Driven Jaynes–Cummings model: sixth level of a sector

A doublet (σz = ±1, σ₊ = σ₋† = |↑⟩⟨↓|) couples to an untruncated oscillator a. In units of a's quantum,
H = a†a + 1.5σz + 1.5(aσ₊ + a†σ₋) + (σ₊ + σ₋).
Enclose the sixth-lowest eigenvalue E among the states that H connects to |0,↓⟩ (no quanta).

Bounds are rounded outwards (lower ones down, upper ones up). Gaps come from the printed numbers.

aσ₊ annihilates |0,↓⟩, and σ₊ and a†σ₋ alternately generate |0,↓⟩, |0,↑⟩, |1,↓⟩, |1,↑⟩, |2,↓⟩, …. In this chain d(n) = ⟨n|H|n⟩ and β(n) = ⟨n−1|H|n⟩², counting sites from 0.
|j,↓⟩: d(2j) = j − 1.5, β(2j) = 2.25j.
|j,↑⟩: d(2j+1) = j + 1.5, β(2j+1) = 1.
Thus d = −1.5, 1.5, −0.5, 2.5, 0.5, 3.5, 1.5, 4.5, … and β = 0, 1, 2.25, 1, 4.5, 1, 6.75, 1, ….

For any weight q > 0, a link can lower the energy by at most qψ(n)² + (β/q)ψ(n−1)², by a completed square. So H ≥ diag R, with R(n) = d(n) − q(n) − β(n+1)/q(n+1) and q(0) = 0. For the tail, q(2j) = 0.5j and q(2j+1) = 2 give
R(2j) = j − 1.5 − 0.5j − 0.5 = 0.5j − 2,
R(2j+1) = j + 1.5 − 2 − 4.5 = j − 5.
Beyond site 17, R(n) ≥ R(18) = 2.5 ≥ x = 0.94, so there the pivots of H − x, eliminated inwards by p(n) = d(n) − x − β(n+1)/p(n+1), are at least q(n). From q(18) = 4.5, rounding down:
p(17): 8.56 − 20.25/4.5 → 4.06
p(16): 5.56 − 1/4.06 → 5.313
p(15): 7.56 − 18/5.313 → 4.172
p(14): 4.56 − 1/4.172 → 4.32
p(13): 6.56 − 15.75/4.32 → 2.914
p(12): 3.56 − 1/2.914 → 3.216
p(11): 5.56 − 13.5/3.216 → 1.362
p(10): 2.56 − 1/1.362 → 1.825
p(9): 4.56 − 11.25/1.825 → −1.605
p(8): 1.56 + 1/1.605 → 2.183
p(7): 3.56 − 9/2.183 → −0.563
p(6): 0.56 + 1/0.563 → 2.336
p(5): 2.56 − 6.75/2.336 → −0.33
p(4): −0.44 + 1/0.33 → 2.59
p(3): 1.56 − 4.5/2.59 → −0.178
p(2): −1.44 + 1/0.178 → 4.177
p(1): 0.56 − 2.25/4.177 → 0.021
p(0): −2.44 − 1/0.021 → −50.06
With five negative pivots, Sylvester's law of inertia allows at most five levels below x, so E ≥ 0.94.

Cutting the chain after site 17 can only raise each level (Ritz). At x = 0.942, rounding up:
p(17): 8.558 → 8.558
p(16): 5.558 − 1/8.558 → 5.442
p(15): 7.558 − 18/5.442 → 4.251
p(14): 4.558 − 1/4.251 → 4.323
p(13): 6.558 − 15.75/4.323 → 2.915
p(12): 3.558 − 1/2.915 → 3.215
p(11): 5.558 − 13.5/3.215 → 1.359
p(10): 2.558 − 1/1.359 → 1.823
p(9): 4.558 − 11.25/1.823 → −1.613
p(8): 1.558 + 1/1.613 → 2.178
p(7): 3.558 − 9/2.178 → −0.574
p(6): 0.558 + 1/0.574 → 2.301
p(5): 2.558 − 6.75/2.301 → −0.375
p(4): −0.442 + 1/0.375 → 2.225
p(3): 1.558 − 4.5/2.225 → −0.464
p(2): −1.442 + 1/0.464 → 0.714
p(1): 0.558 − 2.25/0.714 → −2.593
p(0): −2.442 + 1/2.593 → −2.056
Six are negative, so E < 0.942.

Likewise, with more digits and enough sites to converge, for levels 1 to 7:
level | uncoupled | lower | upper
1 | −1.5 | −2.0836 | −2.0835
2 | −0.5 | −1.4714 | −1.4713
3 | 0.5 | −0.9033 | −0.9032
4 | 1.5 | −0.3360 | −0.3359
5 | 1.5 | 0.2792 | 0.2793
6 | 2.5 | 0.9408 | 0.9409
7 | 2.5 | 1.6349 | 1.6350
Levels 3 and 4 stay at least 0.567 apart.

Levels 5 to 7 have the mean spacing D ≈ 0.678. Each row is a separate certificate, whose pivots keep more digits than the worked ones.
last site kept | lower (pivots) | upper (chain cut there) | gap/D | time
5 | −2.00 (tail) | 4.39 | 9.4 | 3 ms
7 | −1.00 (tail) | 3.89 | 7.2 | 3 ms
10 | 0.00 (tail) | 1.27 | 1.9 | 3 ms
13 | 0.914 | 0.972 | 0.086 | 3 ms
16 | 0.94065 | 0.94097 | 4.7e-4 | 3 ms
20 | 0.940861383 | 0.940861434 | 7.5e-8 | 4 ms
(tail): set by the least R further out.

The uncertified eigenvector's largest weights are 24% on |5,↓⟩, 18% on |4,↓⟩ and 17% on |6,↓⟩, with ⟨a†a⟩ ≈ 4.61 and ⟨σz⟩ ≈ −0.299.